Charge transfer with four strictly correlated electrons on 8 sites of a square lattice

A finite lattice model has four electrons, at most one per site. The sites are A (0,0), B (1,0), C (1,1), D (7,0), E (4,1), F (5,1), G (6,1), H (7,1):

  A B           D
    C     E F G H

The Coulomb pair energy 120/r is rounded to w = 120, 85, 60, 54, 40, 38, 30, 29, 24, 24, 20, 20, 17, 17 at squared distances r² = 1, 2, 4, 5, 9, 10, 16, 17, 25, 26, 36, 37, 49, 50. For 0 ≤ x ≤ 0.9 the mean occupations are ρ = A 0.1 + x, B 0.3, C 0.3, D 0.4, E 0.7, F 1 − x, G 0.7, H 0.5. A plan is a mixture of configurations (lists of occupied sites) with these means, and V(x) is the least mean repulsion of any plan.

The pair energies are
    B   C  D  E   F   G   H
A 120  85 17 29  24  20  17
B     120 20 38  29  24  20
C         20 40  30  24  20
D            38  54  85 120
E               120  60  40
F                   120  60
G                       120

Lower bounds. For a potential u on the sites, let c be the least of repulsion minus summed u over the 70 configurations. Averaging over a plan gives V(x) ≥ c + Σ u_i ρ_i(x), a line of slope u_A − u_F. Each u below is optimal at the stated x, and a configuration that attains c is in brackets.
1. At x = 0, u = (0, 17, 19, 104, 163, 233, 228, 145) has c = 373 − 624 = −251 (AEFG) and Σuρ = 631.6 − 233x, so V ≥ 380.6 − 233x.
2. At x = 0.9, u = (26, 42, 9, 0, 9, 14, 64, 37) has c = 291 − 141 = 150 (ABEG) and Σuρ = 101.5 + 12x, so V ≥ 251.5 + 12x.
3. Lines 1 and 2 cross at x ≈ 0.53, where u = (0, 16, 17, 30, 71, 138, 134, 67) has c = 303 − 289 = 14 (ACFG) and Σuρ = 336.9 − 138x, so V ≥ 350.9 − 138x.
4. Lines 1 and 3 cross at x ≈ 0.31, where u = (0, 16, 18, 30, 88, 154, 150, 67) has c = 303 − 322 = −19 (ACFG) and Σuρ = 376.3 − 154x, so V ≥ 357.3 − 154x.
5. Lines 2 and 3 cross at x ≈ 0.66, where u = (26, 42, 9, 0, 63, 108, 104, 37) has c = 291 − 235 = 56 (ABEG) and Σuρ = 261.3 − 82x, so V ≥ 317.3 − 82x.
6. Lines 1 and 4 cross at x ≈ 0.29, where u = (0, 17, 19, 104, 163, 229, 224, 141) has c = 373 − 616 = −243 (AEFG) and Σuρ = 622.8 − 229x, so V ≥ 379.8 − 229x.

Upper bounds. At both ends, and wherever the highest line changes, a plan attains it:
x = 0: 0.3 BEFH + 0.3 DEFG + 0.2 CFGH + 0.1 AEFG + 0.1 CDFG costs 0.3·307 + 0.3·477 + 0.2·374 + 0.1·373 + 0.1·333 = 380.6.
Lines 1 and 6, x = 0.8/4 = 0.2: 0.3 CDFG + 0.2 AEFH + 0.2 BEGH + 0.1 AEFG + 0.1 BEFH + 0.1 DEFG costs 0.3·333 + 0.2·290 + 0.2·302 + 0.1·373 + 0.1·307 + 0.1·477 = 334.
Lines 6 and 4, x = 22.5/75 = 0.3: 0.3 AEFH + 0.3 CDFG + 0.2 BEGH + 0.1 AEFG + 0.1 BDEG costs 0.3·290 + 0.3·333 + 0.2·302 + 0.1·373 + 0.1·265 = 311.1.
Lines 4 and 3, x = 6.4/16 = 0.4: 0.3 AEFH + 0.2 BEGH + 0.2 CDFG + 0.1 ACFG + 0.1 ADEG + 0.1 BDEG costs 0.3·290 + 0.2·302 + 0.2·333 + 0.1·303 + 0.1·249 + 0.1·265 = 295.7.
Lines 3 and 5, x = 33.6/56 = 0.6: 0.3 ADEG + 0.2 ACFH + 0.2 BEGH + 0.1 ACFG + 0.1 AEFH + 0.1 BDEG costs 0.3·249 + 0.2·236 + 0.2·302 + 0.1·303 + 0.1·290 + 0.1·265 = 268.1.
Lines 5 and 2, x = 65.8/94 = 0.7: 0.4 ADEG + 0.3 ACFH + 0.2 BEGH + 0.1 ABEG costs 0.4·249 + 0.3·236 + 0.2·302 + 0.1·291 = 259.9.
x = 0.9: 0.4 ADEG + 0.2 ABEH + 0.2 ACGH + 0.1 ABEG + 0.1 ACFH costs 0.4·249 + 0.2·264 + 0.2·286 + 0.1·291 + 0.1·236 = 262.3.
Mixing neighbouring plans attains it in between, so V is exact throughout. Its greatest sag below its end-to-end chord is 33.63, and relative to that the largest gap was 61% with 2 lines, 10% with 3 or 4 and 1.1% with 5.

At a kink two potentials are optimal, so their difference stops a combination of counts n from fluctuating:
x | slope | in every optimal plan
0.2 | −233 → −229 | n(FGH) = 2
0.3 | −229 → −154 | 74n(A) + 73n(BC) − n(EF) = 72, and also n(ABC) = 1
0.4 | −154 → −138 | 17n(E) + 16n(FG) + n(C) = 33, and also n(EFG) = 2
0.6 | −138 → −82 | 28n(AB) + 11n(CE) = 39
0.7 | −82 → 12 | 47n(F) + 27n(E) + 20n(G) = 47, and also n(EF) = 1
For any bias b between −82 and 12, V(x) − bx is least at x = 0.7.